Ranking 4 shapes of H₇⁶⁺

Shape I: Sites 1–7 are fixed at (0,0,0), (0,1,1), (1,0,1), (1,1,2), (1,2,1), (2,1,1) and (2,2,2), in units of 1.8/√2.
Shape II: Sites 1–7 are fixed at (0,0,1), (0,2,1), (1,1,1), (1,2,0), (1,3,1), (2,2,1) and (3,3,1), in units of 1.8/√2.
Shape III: Sites 1–7 are fixed at (0,0,1), (0,1,0), (0,2,1), (1,0,0), (1,2,0), (2,1,0) and (2,2,1), in units of 1.8/√2.
Shape IV: Sites 1–7 are fixed at (0,0,0), (0,1,1), (1,0,1), (1,1,2), (1,2,1), (2,1,1) and (3,1,2), in units of 1.8/√2.
Each site holds a proton. An electron in ℝ³ has H = −½Δ − Σ Zᵢ/rᵢ in atomic units, Zᵢ being the 7 charges and rᵢ its distances to them. How do I, II, III and IV rank by the ground energy E, and by E + U with the nuclear repulsion U?

Bounds are rounded outwards (lower ones down, upper ones up). Differences and the percentage come from the printed bounds.

First, each one's point group, its repulsion, and the upper bound from an atomic orbital exp(−Zᵢrᵢ) on the best site:
I (Cs): U = 13/1.8 + 2/√6.48 + 5/√9.72 + 1/√19.44 is in [9.838451, 9.838452]. Site 4 feels the potential 5/1.8 + 1/3.12 ≈ 3.10, and gives E ≤ −3.38.
II (Cs): U = 10/1.8 + 4/√6.48 + 2/√9.72 + 2/3.6 + 2/√16.2 + 1/5.4 is in [9.006048, 9.006049]. Site 3 feels the potential 4/1.8 + 1/2.55 + 1/3.6 ≈ 2.89, and gives E ≤ −3.21.
III (Cs): U = 10/1.8 + 4/√6.48 + 6/√9.72 + 1/3.6 is in [9.329182, 9.329183]. Site 2 feels the potential 4/1.8 + 1/2.55 + 1/3.12 ≈ 2.93, and gives E ≤ −3.25.
IV (C₁): U = 11/1.8 + 3/√6.48 + 5/√9.72 + 1/√16.2 + 1/√22.68 is in [9.351805, 9.351806]. Site 3 feels the potential 4/1.8 + 1/2.55 + 1/3.12 ≈ 2.93, and gives E ≤ −3.25.

By Lieb's monotonicity theorem, E can't fall if none of the 21 distances shrinks.
E(I) ≤ E(II): going from one to the other stretches R₁₂ from 1.8 to 2.55, R₁₅ from 3.12 to 4.02, R₁₆ from 3.12 to 3.6, R₁₇ from 4.41 to 5.4, R₂₇ from 3.12 to 4.02, R₃₇ from 3.12 to 3.6 and 2 more.
E(I) ≤ E(IV): going from one to the other stretches R₁₇ from 4.41 to 4.76, R₂₇ from 3.12 to 4.02, R₄₇ from 1.8 to 2.55 and R₅₇ from 1.8 to 3.12.

Write E = −k²/2. Relative to −½Δ + k²/2, each k/rᵢ has the eigenvalue 1/n on the nth shell of Sturmians (hydrogen orbitals with exponent k) about its site. Raising these to 1/(N+1) past shell N can only strengthen the attraction, and dropping them only weaken it, so finite matrices enclose E (Birman–Schwinger). The table has these enclosures, and how many of the 6 pairs they order.
N | I | II | III | IV | by E | by E+U | time
2 | [−4.84, −2.49] | [−4.79, −2.32] | [−4.76, −2.29] | [−4.80, −2.38] | 0 | 0 | 60 ms
4 | [−4.03, −3.71] | [−3.85, −3.40] | [−3.82, −3.52] | [−3.92, −3.54] | 0 | 1 | 90 ms
6 | [−3.977, −3.933] | [−3.775, −3.702] | [−3.770, −3.731] | [−3.859, −3.807] | 5 | 6 | 0.3 s
8 | [−3.970, −3.954] | [−3.765, −3.745] | [−3.762, −3.746] | [−3.850, −3.832] | 5 | 6 | 1.8 s

N = 8 leaves open II/III in E. The ground state is invariant under its point group, and the same shells give a floor ρ under the second invariant level. So an invariant Gaussian trial function with variance σ² has Temple's E ≥ ⟨H⟩ − σ²/(ρ − ⟨H⟩).
II: 421 functions (14 s) give E ≤ ⟨H⟩ ≤ −3.7583900 and σ² ≤ 4.06×10⁻⁵; with ρ = −2.94, E(II) ≥ −3.7583900 − 4.06×10⁻⁵/0.81839 ≥ −3.758440.
III: 421 functions (15 s) give E ≤ ⟨H⟩ ≤ −3.756208 and σ² ≤ 7.11×10⁻⁵; with ρ = −3.07, E(III) ≥ −3.756208 − 7.11×10⁻⁵/0.686208 ≥ −3.75632.

With the best bounds above, the differences in E are IV − I in [0.104, 0.138], II − IV in [0.073, 0.092] and III − II in [0.00207, 0.00224]. So I < IV < II < III. The widest enclosure is 9.1% of the least difference between I and III, 0.19768. Despite a smaller U, II binds the electron better than III. The single orbitals wrongly put III below II. The differences in E + U are IV − II in [0.254, 0.273], III − IV in [0.053, 0.072] and I − III in [0.295, 0.312]. So II < IV < III < I. IV beats III although its nuclei repel more.